Lattice gas on the rock-salt lattice, with V₁, V₂, V₂′, V₃ and ε_B

The infinite rock-salt lattice consists of the integer points (x, y, z), of type A where x + y + z is even and B where it is odd, with metric R² = x² + y² + z². Each site has an occupation n = 0 or 1, and H = Σ V nᵢnⱼ, counting each pair once, with couplings labelled by symmetry class. A particle also costs ε_B on type B.

class | R² | example | pairs per site
1 | 1 | (0,0,0) to (1,0,0), A–B | 3
2 | 2 | (0,0,0) to (1,1,0), A–A | 3
2′ | 2 | (1,0,0) to (0,1,0), B–B | 3
3 | 3 | (0,0,0) to (1,1,1), A–B | 4

Bound the least energy per site E₀ at each density θ from 0 to 1, for (V₁, V₂, V₂′, V₃, ε_B) = (10, −5, 3, 4, 3), (3, 1, 1, 1, 0) and (20, 16, 3, −9, 2).

With spatial averages θ = ⟨n⟩ and P = ⟨nᵢnⱼ⟩, the energy per site is E = 3V₁P₁ + 3V₂P₂ + 3V₂′P₂′ + 4V₃P₃ + (1/2)ε_B θ_B. An inequality that holds in every state of a small cluster can be averaged over all the cluster's symmetry images. That makes it a linear constraint on these moments in any configuration, periodic or not. Below, a, b, c, … are the values on a cluster's sites, in order, and brackets give the classes of their pairs. Coexisting domains of two structures attain the chord between their points (θ, E). Kanamori's method proves a chord to be E₀ by writing E minus the chord as a sum of nonnegative terms. Overall θ = (θ_A + θ_B)/2.

For (10, −5, 3, 4, 3), E = (3/2)θ_B + 30P₁ − 15P₂ + 9P₂′ + 16P₃. A search of periodic cells suggests these structures, with moments (θ_A, θ_B, P₁, P₂, P₂′, P₃):
I: the empty lattice; (0, 0, 0, 0, 0, 0); θ = 0, E = 0
II: particles on type A and vacancies on type B; (1, 0, 0, 1, 0, 0); θ = 1/2, E = −15
III: vacancies only at (1,0,0), (0,1,0), (0,0,1), with periods (2,0,0), (0,2,0), (0,0,2) (8-site cell, space group Pm-3m); (1, 1/4, 1/4, 1, 0, 1/4); θ = 5/8, E = −25/8
IV: vacancies only at (0,0,1), with periods (1,0,1), (1,0,−1), (0,2,0) (4-site cell, space group P4/mmm); (1, 1/2, 1/2, 1, 1/6, 1/2); θ = 3/4, E = 41/4
V: vacancies only at (1,0,0), with periods (2,0,0), (0,2,0), (0,0,2) (8-site cell, space group Pm-3m); (1, 3/4, 3/4, 1, 1/2, 3/4); θ = 7/8, E = 201/8
VI: the full lattice; (1, 1, 1, 1, 1, 1); θ = 1, E = 83/2

On the pair a (0,0,0), b (1,1,0) [types AA; in class 2], L₁ = ⟨a(1−b)⟩ = θ_A − P₂ ≥ 0.
Chord I–II is exact, as E + 30θ = 15L₁ + (33/2)θ_B + 30P₁ + 9P₂′ + 16P₃ ≥ 0.
On (0,0,0), (1,1,1) [types AB; in class 3], L₂ = ⟨(1−a)(1−b)⟩ = 1 − θ_A − θ_B + P₃ ≥ 0.
On (0,0,0), (1,0,0) [types AB; in class 1], L₃ = ⟨(1−a)(1−b)⟩ = 1 − θ_A − θ_B + P₁ ≥ 0.
Chord II–III is exact, as E − (95θ − 125/2) = 16L₂ + 30L₃ + (3/2)(1 − θ_A) + 15(1 − P₂) + 9P₂′ ≥ 0.
On the regular tetrahedron a (1,0,0), b (0,1,0), c (0,0,1), d (1,1,1) [types BBBB; all pairs in class 2′], the integer N = a+b+c+d has ⟨N⟩ = 4θ_B and ⟨N²⟩ = 4θ_B + 12P₂′, so (N−1)(N−2) ≥ 0 gives L₄ = 1 − 4θ_B + 6P₂′ ≥ 0.
Chord III–IV is exact, as E − (107θ − 70) = 16L₂ + 30L₃ + (3/2)L₄ + (15/2)(1 − θ_A) + 15(1 − P₂) ≥ 0.
On the sites of L₄, N = a+b+c+d has ⟨N⟩ = 4θ_B and ⟨N²⟩ = 4θ_B + 12P₂′, so (N−2)(N−3) ≥ 0 gives L₅ = 3 − 8θ_B + 6P₂′ ≥ 0.
Chord IV–V is exact, as E − (119θ − 79) = 16L₂ + 30L₃ + (3/2)L₅ + (27/2)(1 − θ_A) + 15(1 − P₂) ≥ 0.
On (1,0,0), (0,1,0) [types BB; in class 2′], L₆ = ⟨(1−a)(1−b)⟩ = 1 − 2θ_B + P₂′ ≥ 0.
Chord V–VI is exact, as E − (131θ − 179/2) = 16L₂ + 30L₃ + 9L₆ + (39/2)(1 − θ_A) + 15(1 − P₂) ≥ 0.

So at chemical potential μ the ground state has θ = 1/2 for −30 < μ < 95, θ = 5/8 for 95 < μ < 107, θ = 3/4 for 107 < μ < 119 and θ = 7/8 for 119 < μ < 131. A linear program at fixed θ also bounds E₀, starting from the range that the one-site moments leave each term alone (Fréchet's inequalities). The table gives its bound at the θ of II, III, IV and V as larger clusters are admitted, and the worst gap there, relative to the 103/4 by which II beats a random arrangement with the same θ, which has E = 43/4.

θ | 1/2 | 5/8 | 3/4 | 7/8 | gap
each term alone (Fréchet) | −15 | −25/8 | 35/4 | 201/8 | 5.8%
plus L on ≤ 4 sites | −15 | −25/8 | 41/4 | 201/8 | 0

For (3, 1, 1, 1, 0), E = 9P₁ + 3P₂ + 3P₂′ + 4P₃. The candidates are:
I: θ = 0, E = 0
VII: particles only at (1,0,0), with periods (2,0,0), (0,2,0), (0,0,2) (8-site cell, space group Pm-3m); (0, 1/4, 0, 0, 0, 0); θ = 1/8, E = 0
VIII: particles only at (0,0,0), with periods (1,0,1), (1,0,−1), (0,2,0) (4-site cell, space group P4/mmm); (1/2, 0, 0, 1/6, 0, 0); θ = 1/4, E = 1/2
IX: particles only at (0,0,0), (1,1,0), (1,0,1), with periods (2,0,0), (0,2,0), (0,0,2) (8-site cell, space group Pm-3m); (3/4, 0, 0, 1/2, 0, 0); θ = 3/8, E = 3/2
X: vacancies on type A and particles on type B; (0, 1, 0, 0, 1, 0); θ = 1/2, E = 3
XI: vacancies only at (0,0,0), (1,1,0), (1,0,1), with periods (2,0,0), (0,2,0), (0,0,2) (8-site cell, space group Pm-3m); (1/4, 1, 1/4, 0, 1, 1/4); θ = 5/8, E = 25/4
XII: vacancies only at (0,0,0), with periods (1,0,1), (1,0,−1), (0,2,0) (4-site cell, space group P4/mmm); (1/2, 1, 1/2, 1/6, 1, 1/2); θ = 3/4, E = 10
XIII: vacancies only at (0,0,0), with periods (2,0,0), (0,2,0), (0,0,2) (8-site cell, space group Pm-3m); (3/4, 1, 3/4, 1/2, 1, 3/4); θ = 7/8, E = 57/4
VI: θ = 1, E = 19

Chord I–VII is exact, as E = 9P₁ + 3P₂ + 3P₂′ + 4P₃ ≥ 0.
On the cube a (0,0,0), b (1,0,0), c (0,1,0), d (1,1,0), e (0,0,1), f (1,0,1), g (0,1,1), k (1,1,1) [types ABBABAAB; ab, ac, ae, bd, bf, cd, cg, dk, ef, eg, fk, gk in class 1; ad, af, ag, df, dg, fg in 2; bc, be, bk, ce, ck, ek in 2′; ak, bg, cf, de in 3], N = a+b+c+d+e+f+g+k has ⟨N⟩ = 4θ_A + 4θ_B and ⟨N²⟩ = 4θ_A + 4θ_B + 24P₁ + 12P₂ + 12P₂′ + 8P₃, so (N−1)(N−2) ≥ 0 gives L₇ = 1 − 4θ_A − 4θ_B + 12P₁ + 6P₂ + 6P₂′ + 4P₃ ≥ 0.
Chord VII–VIII is exact, as E − (4θ − 1/2) = (1/2)L₇ + 3P₁ + 2P₃ ≥ 0.
On the sites of L₇, N = a+b+c+d+e+f+g+k has ⟨N⟩ = 4θ_A + 4θ_B and ⟨N²⟩ = 4θ_A + 4θ_B + 24P₁ + 12P₂ + 12P₂′ + 8P₃, so (N−2)(N−3) ≥ 0 gives L₈ = 3 − 8θ_A − 8θ_B + 12P₁ + 6P₂ + 6P₂′ + 4P₃ ≥ 0.
Chord VIII–IX is exact, as E − (8θ − 3/2) = (1/2)L₈ + 3P₁ + 2P₃ ≥ 0.
On the rectangle a (0,0,0), b (1,1,0), c (0,0,1), d (1,1,1) [types AABB; ac, bd in 1; ab in 2; cd in 2′; ad, bc in 3], N = a+b+c+d has ⟨N⟩ = 2θ_A + 2θ_B and ⟨N²⟩ = 2θ_A + 2θ_B + 4P₁ + 2P₂ + 2P₂′ + 4P₃, so (N−1)(N−2) ≥ 0 gives L₉ = 1 − 2θ_A − 2θ_B + 2P₁ + P₂ + P₂′ + 2P₃ ≥ 0.
On the square a (0,0,0), b (1,0,0), c (0,1,0), d (1,1,0) [types ABBA; ab, ac, bd, cd in 1; ad in 2; bc in 2′], N = a+b+c+d has ⟨N⟩ = 2θ_A + 2θ_B and ⟨N²⟩ = 2θ_A + 2θ_B + 8P₁ + 2P₂ + 2P₂′, so (N−1)(N−2) ≥ 0 gives L₁₀ = 1 − 2θ_A − 2θ_B + 4P₁ + P₂ + P₂′ ≥ 0.
Chord IX–X is exact, as E − (12θ − 3) = (3/2)L₉ + (3/2)L₁₀ + P₃ ≥ 0.
On the sites of L₉, N = a+b+c+d has ⟨N⟩ = 2θ_A + 2θ_B and ⟨N²⟩ = 2θ_A + 2θ_B + 4P₁ + 2P₂ + 2P₂′ + 4P₃, so (N−2)(N−3) ≥ 0 gives L₁₁ = 3 − 4θ_A − 4θ_B + 2P₁ + P₂ + P₂′ + 2P₃ ≥ 0.
On the sites of L₁₀, N = a+b+c+d has ⟨N⟩ = 2θ_A + 2θ_B and ⟨N²⟩ = 2θ_A + 2θ_B + 8P₁ + 2P₂ + 2P₂′, so (N−2)(N−3) ≥ 0 gives L₁₂ = 3 − 4θ_A − 4θ_B + 4P₁ + P₂ + P₂′ ≥ 0.
Chord X–XI is exact, as E − (26θ − 10) = L₃ + 2L₁₁ + L₁₂ ≥ 0.
On the sites of L₇, N = a+b+c+d+e+f+g+k has ⟨N⟩ = 4θ_A + 4θ_B and ⟨N²⟩ = 4θ_A + 4θ_B + 24P₁ + 12P₂ + 12P₂′ + 8P₃, so (N−5)(N−6) ≥ 0 gives L₁₃ = 15 − 20θ_A − 20θ_B + 12P₁ + 6P₂ + 6P₂′ + 4P₃ ≥ 0.
Chord XI–XII is exact, as E − (30θ − 25/2) = 2L₂ + 3L₃ + (1/2)L₁₃ ≥ 0.
On the sites of L₇, N = a+b+c+d+e+f+g+k has ⟨N⟩ = 4θ_A + 4θ_B and ⟨N²⟩ = 4θ_A + 4θ_B + 24P₁ + 12P₂ + 12P₂′ + 8P₃, so (N−6)(N−7) ≥ 0 gives L₁₄ = 21 − 24θ_A − 24θ_B + 12P₁ + 6P₂ + 6P₂′ + 4P₃ ≥ 0.
Chord XII–XIII is exact, as E − (34θ − 31/2) = 2L₂ + 3L₃ + (1/2)L₁₄ ≥ 0.
On the sites of L₁, L₁₅ = ⟨(1−a)(1−b)⟩ = 1 − 2θ_A + P₂ ≥ 0.
Chord XIII–VI is exact, as E − (38θ − 19) = 4L₂ + 9L₃ + 3L₆ + 3L₁₅ ≥ 0.
So θ = 1/8 for 0 < μ < 4, θ = 1/4 for 4 < μ < 8, θ = 3/8 for 8 < μ < 12, θ = 1/2 for 12 < μ < 26, θ = 5/8 for 26 < μ < 30, θ = 3/4 for 30 < μ < 34 and θ = 7/8 for 34 < μ < 38.

For (20, 16, 3, −9, 2), E = θ_B + 60P₁ + 48P₂ + 9P₂′ − 36P₃. The candidates are:
I: θ = 0, E = 0
XIV: particles only at (0,0,0), (1,1,1), with periods (2,0,0), (0,2,0), (0,0,2) (8-site cell, space group Pm-3m); (1/4, 1/4, 0, 0, 0, 1/4); θ = 1/4, E = −35/4
XV: particles only where x + z ≡ 0 mod 2 (4-site cell, space group P4/mmm); (1/2, 1/2, 1/6, 1/6, 1/6, 1/2); θ = 1/2, E = 2
XVI: vacancies only at (0,0,0), (1,1,0), (0,0,1), with periods (2,0,0), (0,2,0), (0,0,2) (8-site cell, space group P4/mmm); (1/2, 3/4, 1/3, 1/6, 1/2, 1/2); θ = 5/8, E = 61/4
XII: θ = 3/4, E = 30
XIII: θ = 7/8, E = 52
VI: θ = 1, E = 82

On the sites of L₂, L₁₆ = ⟨a(1−b)⟩ = θ_A − P₃ ≥ 0.
On (0,0,0), (1,0,0), (1,1,1) [types ABB; ab in 1; bc in 2′; ac in 3], (a+b−c)(a+b−c−1) ≥ 0 gives L₁₇ = θ_B + P₁ − P₂′ − P₃ ≥ 0.
Chord I–XIV is exact, as E + 35θ = (35/2)L₁₆ + (37/2)L₁₇ + (83/2)P₁ + 48P₂ + (55/2)P₂′ ≥ 0.
On the regular tetrahedron a (0,0,0), b (1,1,0), c (1,0,1), d (0,1,1) [types AAAA; all pairs in class 2], N = a+b+c+d has ⟨N⟩ = 4θ_A and ⟨N²⟩ = 4θ_A + 12P₂, so (N−1)(N−2) ≥ 0 gives L₁₈ = 1 − 4θ_A + 6P₂ ≥ 0.
Chord XIV–XV is exact, as E − (43θ − 39/2) = (23/32)L₄ + (207/16)L₁₀ + (111/4)L₁₆ + (33/4)L₁₇ + (187/32)L₁₈ ≥ 0.
On a (0,0,0), b (1,0,0), c (0,1,0), d (1,1,0), e (0,0,1), f (1,0,1), g (0,1,1) [types ABBABAA], add these lines, whose means follow the arrows:
  −3(d + f + g) − 4a → −13θ_A
  −2(b + c + e) → −6θ_B
  ab + ac + ae + bd + bf + cd + cg + ef + eg → 9P₁
  ad + af + ag + df + dg + fg → 6P₂
Over 2⁷ states the least sum is −7, so L₁₉ = 7 − 13θ_A − 6θ_B + 9P₁ + 6P₂ ≥ 0.
Chord XV–XVI is exact, as E − (106θ − 51) = (3/4)L₅ + (9/2)L₁₂ + 36L₁₆ + (31/12)L₁₈ + (14/3)L₁₉ ≥ 0.
On the sites of L₁₈, N = a+b+c+d has ⟨N⟩ = 4θ_A and ⟨N²⟩ = 4θ_A + 12P₂, so (N−2)(N−3) ≥ 0 gives L₂₀ = 3 − 8θ_A + 6P₂ ≥ 0.
Chord XVI–XII is exact, as E − (118θ − 117/2) = 9L₆ + 36L₁₆ + (7/12)L₁₈ + (20/3)L₁₉ + (3/4)L₂₀ ≥ 0.
Chord XII–XIII is exact, as E − (176θ − 102) = 60L₃ + 9L₆ + 36L₁₆ + 8L₂₀ + 9(1 − θ_B) ≥ 0.
Chord XIII–VI is exact, as E − (240θ − 158) = 60L₃ + 9L₆ + 48L₁₅ + 36L₁₆ + 41(1 − θ_B) ≥ 0.
So θ = 1/4 for −35 < μ < 43, θ = 1/2 for 43 < μ < 106, θ = 5/8 for 106 < μ < 118, θ = 3/4 for 118 < μ < 176 and θ = 7/8 for 176 < μ < 240. At θ = 1/2 the linear program's bound, with Fréchet's inequalities always kept, drops from 2 to 23/24 without L₁₈. No other single L matters there.

The searches whose results were kept took 1 s.